Ising model on the square-hexagon-dodecagon lattice, with J₁, J₁′, J₂, J₃, J₄ and J₆

The infinite square-hexagon-dodecagon lattice has sites (1,−4), (3,−4), (4,−3), (4,−1), (−4,1), (3,1), (4,2), (−4,3), (1,3), (−3,4), (−1,4), (2,4), repeated with periods (5,5) and (−5,10), with metric R² = x² + xy + y². Each site has a spin σ = ±1, and H = Σ J σᵢσⱼ, counting each pair once, with couplings labelled by symmetry class.

class | R² | example | pairs per site
1 | 3 | (3,1) to (4,2) | 1/2
1′ | 3 | (4,−1) to (3,1) | 1/2
2 | 4 | (3,1) to (1,3) | 1/2
3 | 7 | (4,2) to (1,3) | 1/2
4 | 9 | (3,1) to (6,1) | 1
6 | 13 | (4,−1) to (1,3) | 1

Bound the ground-state energy per site, E₀, for (J₁, J₁′, J₂, J₃, J₄, J₆) = (−12, 2, 2, −5, 4, −2), (3, −3, 2, −1, −1, 1), (4, −4, 2, 1, 1, −1) and (−5, 5, 3, −1, 2, 2).

With spatial averages C = ⟨σᵢσⱼ⟩, the energy per site is E = (1/2)J₁C₁ + (1/2)J₁′C₁′ + (1/2)J₂C₂ + (1/2)J₃C₃ + J₄C₄ + J₆C₆. An inequality that holds in every state of a small cluster can be averaged over all the cluster's symmetry images. That makes it a linear constraint on these moments in any configuration, periodic or not. Below, a, b, c, … are the values on a cluster's sites, in order, and brackets give the classes of their pairs. Each step adds a constraint that the last optimum violates, and minimizes E again. The steps were picked from a wider search, with the final certificate known.

For (−12, 2, 2, −5, 4, −2), E = −6C₁ + C₁′ + C₂ − (5/2)C₃ + 4C₄ − 2C₆. Term by term, E ≥ −33/2 at the moments (C₁, C₁′, C₂, C₃, C₄, C₆) = (1, −1, −1, 1, −1, 1).
On the triangle a (4,−1), b (4,2), c (1,3) [bc in class 3; ab in 4; ac in 6], ⟨(a+b−c)²⟩ = 3 − 2C₃ + 2C₄ − 2C₆ ≥ 1, as the sum is odd, so L₁ = 1 − C₃ + C₄ − C₆ ≥ 0. It was −2 at the last optimum; now linear programming gives E ≥ −25/2 at (1, −1, −1, 1, −1, −1).
On the equilateral triangle a (6,−2), b (3,1), c (6,1) [all pairs in class 4], (a+b+c)² ≥ 1 gives L₂ = 1 + 3C₄ ≥ 0. It was −2; now E ≥ −67/6 at (1, −1, −1, 1, −1/3, −1/3).
On (3,1), (4,2), (1,3) [ab in 1; ac in 2; bc in 3], (a−b+c)² ≥ 1 gives L₃ = 1 − C₁ + C₂ − C₃ ≥ 0. It was −2; now E ≥ −59/6 at (1, −1, −1/3, −1/3, −1/3, 1).
On (4,−1), (3,1), (4,2) [bc in 1; ab in 1′; ac in 4], (a+b−c)² ≥ 1 gives L₄ = 1 − C₁ + C₁′ − C₄ ≥ 0. It was −2/3; now E ≥ −55/6 at (1, −1/3, −1/3, −1/3, −1/3, 1).
On a (1,3), b (2,4), c (6,1), d (7,−1), e (4,−1) [ab, cd in 1; de in 4; bc, ea in 6], one of a = b, b = c, c = d, d ≠ e, e = a must fail. Their failure rates obey 2(1 − C₁)/2 + 2(1 − C₆)/2 + (1 + C₄)/2 ≥ 1, or L₅ = 3 − 2C₁ + C₄ − 2C₆ ≥ 0. It was −4/3; now E ≥ −53/6 at (1, −1/3, 1/3, 1/3, −1/3, 1/3).
The certificate is E + 53/6 = (3/2)L₁ + (13/12)L₂ + L₃ + L₄ + (1/4)L₅ + (7/2)(1 − C₁), in which no term is negative. From above, a search of periodic cells suggests σ = −1 only where x − y ≡ 2, 13, 20, 22, 23, 25 mod 30 (24-site cell). Per cell 0 of 12, 8 of 12, 4 of 12, 4 of 12, 16 of 24 and 8 of 24 pairs are antiparallel, which matches the optimum, so E₀ = −53/6.
Relative to the ordering energy (a uniformly random configuration’s energy minus this one’s), 53/6, the gap went 87%, 42%, 26%, 11%, 3.8%, 0, and dropping one constraint reopens it to 11% (L₁), 25% (L₂), 19% (L₃), 7.5% (L₄) or 3.8% (L₅). For general couplings the multipliers are (−J₂ − J₃)/2 on L₁, (2J₁′ + J₂ + J₃ + 4J₄ + 2J₆)/12 on L₂, J₂/2 on L₃, J₁′/2 on L₄, (J₂ + J₃ − 2J₆)/4 on L₅ and (2J₆ − J₁ − J₁′ − 2J₂ − J₃)/2 on (1 − C₁). Varying J₁′ alone, the proof holds for 0 ≤ J₁′ ≤ 9. Above 9 the structure is beaten by σ = −1 only at (2,−11), (1,−7), (4,−6), (4,−1), (−12,1), (8,1), (−6,2), (4,2), (1,3), (−3,4), (1,6), (1,11), with periods (5,5), (15,−15) (24-site cell), with moments (1/3, −1, −1, −1/3, −1/3, 1).

For (3, −3, 2, −1, −1, 1), E = (3/2)C₁ − (3/2)C₁′ + C₂ − (1/2)C₃ − C₄ + C₆. With L₁ to L₅, E ≥ −13/2 at (−1, 1, −1, 1, 1, −1).
On the sites of L₄, (b+c−a)² ≥ 1 gives L₆ = 1 + C₁ − C₁′ − C₄ ≥ 0. It was −2; now E ≥ −25/6 at (−1, 1/3, −1, 1, −1/3, −1).
On the sites of L₁, (a−b+c)² ≥ 1 gives L₇ = 1 − C₃ − C₄ + C₆ ≥ 0. It was −2/3; now E ≥ −23/6 at (−1, 1/3, −1, 1/3, −1/3, −1).
The certificate is E + 23/6 = (1/3)L₂ + (3/2)L₆ + (1/2)L₇ + (1 + C₂) + (1/2)(1 + C₆). Take σ = −1 only at (−1,−6), (2,−6), (−2,−4), (3,−4), (4,−3), (6,−2), (−3,−1), (7,−1), (−4,1), (6,1), (4,2), (1,3), (−6,4), (−1,4), (−4,6), (8,6), (−6,7), (1,8), with periods (15,0), (0,15) (36-site cell). Per cell 12 of 18, 0 of 18, 18 of 18, 6 of 18, 24 of 36 and 36 of 36 pairs are antiparallel, and the moments are (−1/3, 1, −1, 1/3, −1/3, −1), so E₀ = −23/6.
Relative to the ordering energy, 23/6, the gap went 70%, 8.7%, 0, and dropping one constraint reopens it to 17% (L₂), 43% (L₆) or 8.7% (L₇). The simpler choice of σ = −1 only at (4,−1), (6,1), (4,2), (1,3), (−1,4), (1,6), with periods (5,5), (−5,10) (12-site cell) has moments (−1, 1/3, −1, 1, −1/3, −1/3), so the certificate's nonzero term is 1 + C₆ = 2/3, and it lies (1/2)·(2/3) = 1/3 above the lower bound.

For (4, −4, 2, 1, 1, −1), E = 2C₁ − 2C₁′ + C₂ + (1/2)C₃ + C₄ − C₆. With L₁ to L₇, E ≥ −11/2 at (−1, 1/3, −1, −1, −1/3, 1).
On (4,−1), (3,1), (1,3) [ab in 1′; bc in 2; ac in 6], (b+c−a)² ≥ 1 gives L₈ = 1 − C₁′ + C₂ − C₆ ≥ 0. It was −4/3; now E ≥ −25/6 at (−1, 1/3, −1, −1, −1/3, −1/3).
On the sites of L₃, (a+b+c)² ≥ 1 gives L₉ = 1 + C₁ + C₂ + C₃ ≥ 0. It was −2; now E ≥ −23/6 at (−1, 1/3, 1/3, −1/3, −1/3, 1).
On a (2,4), b (6,1), c (7,−1), d (4,−1), e (1,3) [bc, ea in 1; cd in 4; ab, de in 6], one of a = b, b ≠ c, c ≠ d, d = e, e ≠ a must fail. Their failure rates obey 2(1 − C₆)/2 + 2(1 + C₁)/2 + (1 + C₄)/2 ≥ 1, or L₁₀ = 3 + 2C₁ + C₄ − 2C₆ ≥ 0. It was −4/3; now E ≥ −67/18 at (−5/9, 7/9, 5/9, −1, −1/3, 7/9).
On the sites of L₁, (b+c−a)² ≥ 1 gives L₁₁ = 1 + C₃ − C₄ − C₆ ≥ 0. It was −4/9; now E ≥ −11/3 at (−2/3, 2/3, 1/3, −2/3, −1/3, 2/3).
On a (4,−1), b (7,−1), c (3,1), d (6,1), e (4,2), f (1,3), g (2,4), add these lines, whose means follow the arrows:
  bd + ce + fg → 3C₁
  −ac → −C₁′
  cf + eg → 2C₂
  cg + ef → 2C₃
  ab − ae → 0, in class 4
  −(af + dg) → −2C₆
Over 2⁷ states the least sum is −4, so L₁₂ = 4 + 3C₁ − C₁′ + 2C₂ + 2C₃ − 2C₆ ≥ 0. It was −2/3; now E ≥ −7/2 at (−1, 1/3, −1/3, 1/3, −1/3, 1/3).
The certificate is E + 7/2 = (3/4)L₂ + (5/4)L₆ + (1/2)L₈ + (1/4)L₁₂. Take σ = −1 only where x − y ≡ 8, 10, 13 mod 15 (12-site cell). Per cell 4 of 6, 0 of 6, 2 of 6, 6 of 6, 8 of 12 and 4 of 12 pairs are antiparallel, and the moments are (−1/3, 1, 1/3, −1, −1/3, 1/3), so E₀ = −7/2.
Relative to the ordering energy, 7/2, the gap went 57%, 19%, 9.5%, 6.3%, 4.8%, 0, and dropping one constraint reopens it to 43% (L₂), 24% (L₆), 19% (L₈) or 4.8% (L₁₂).

For (−5, 5, 3, −1, 2, 2), E = −(5/2)C₁ + (5/2)C₁′ + (3/2)C₂ − (1/2)C₃ + 2C₄ + 2C₆. With L₁ to L₁₂, E ≥ −22/3 at (1/3, −1, −1, −1/3, −1/3, −1).
On the sites of L₈, (a+b+c)² ≥ 1 gives L₁₃ = 1 + C₁′ + C₂ + C₆ ≥ 0. It was −2; now E ≥ −17/3 at (1, −1/3, 1/3, 1/3, −1/3, −1).
On a (6,1), b (7,−1), c (4,−1), d (1,3), e (2,4) [ab, de in 1; bc in 4; cd, ea in 6], one of a = b, b ≠ c, c ≠ d, d = e, e ≠ a must fail. Their failure rates obey 2(1 − C₁)/2 + (1 + C₄)/2 + 2(1 + C₆)/2 ≥ 1, or L₁₄ = 3 − 2C₁ + C₄ + 2C₆ ≥ 0. It was −4/3; now E ≥ −31/6 at (2/3, −2/3, 1/3, 2/3, −1/3, −2/3).
On the sites of L₁₂, add:
  −(bd + ce + fg) → −3C₁
  ac → C₁′
  cf + eg → 2C₂
  −(cg + ef) → −2C₃
  ab − ae → 0, in class 4
  af + dg → 2C₆
Over 2⁷ states the least sum is −4, so L₁₅ = 4 − 3C₁ + C₁′ + 2C₂ − 2C₃ + 2C₆ ≥ 0. It was −2/3; now E ≥ −5 at (1, −1/3, −1/3, −1/3, −1/3, −1/3).
The certificate is E + 5 = L₂ + (5/4)L₄ + L₁₃ + (1/4)L₁₄ + (1/4)L₁₅. Take σ = −1 only where x − y ≡ 2, 7, 10, 20, 23, 28 mod 30 (24-site cell). Per cell 0 of 12, 8 of 12, 8 of 12, 8 of 12, 16 of 24 and 16 of 24 pairs are antiparallel, which matches the optimum, so E₀ = −5.
Relative to the ordering energy, 5, the gap went 47%, 13%, 3.3%, 0, and dropping one constraint reopens it to 40% (L₂), 17% (L₄), 33% (L₁₃), 6.7% (L₁₄) or 3.3% (L₁₅). For general couplings the multipliers are (2J₁′ − J₂ − J₃ + 4J₄ − 2J₆)/12 on L₂, (2J₂ + 2J₃ − J₁ − J₁′ − 2J₆)/2 on L₃, (J₁′ + J₃ − J₁ − 2J₆)/4 on L₄, (J₂ + J₃)/2 on L₁₃, (J₂ + 2J₃ − J₁ − J₁′)/4 on L₁₄ and (J₁ + J₁′ − 2J₂ − 3J₃ + 2J₆)/4 on L₁₅. Varying J₄ alone, the proof holds for J₄ ≥ −1. Below −1 the structure is beaten by σ = −1 only where x − y ≡ 1 mod 3 (12-site cell), with moments (1, 1, −1, −1, 1, −1).

The searches whose results were kept took 0.5 s.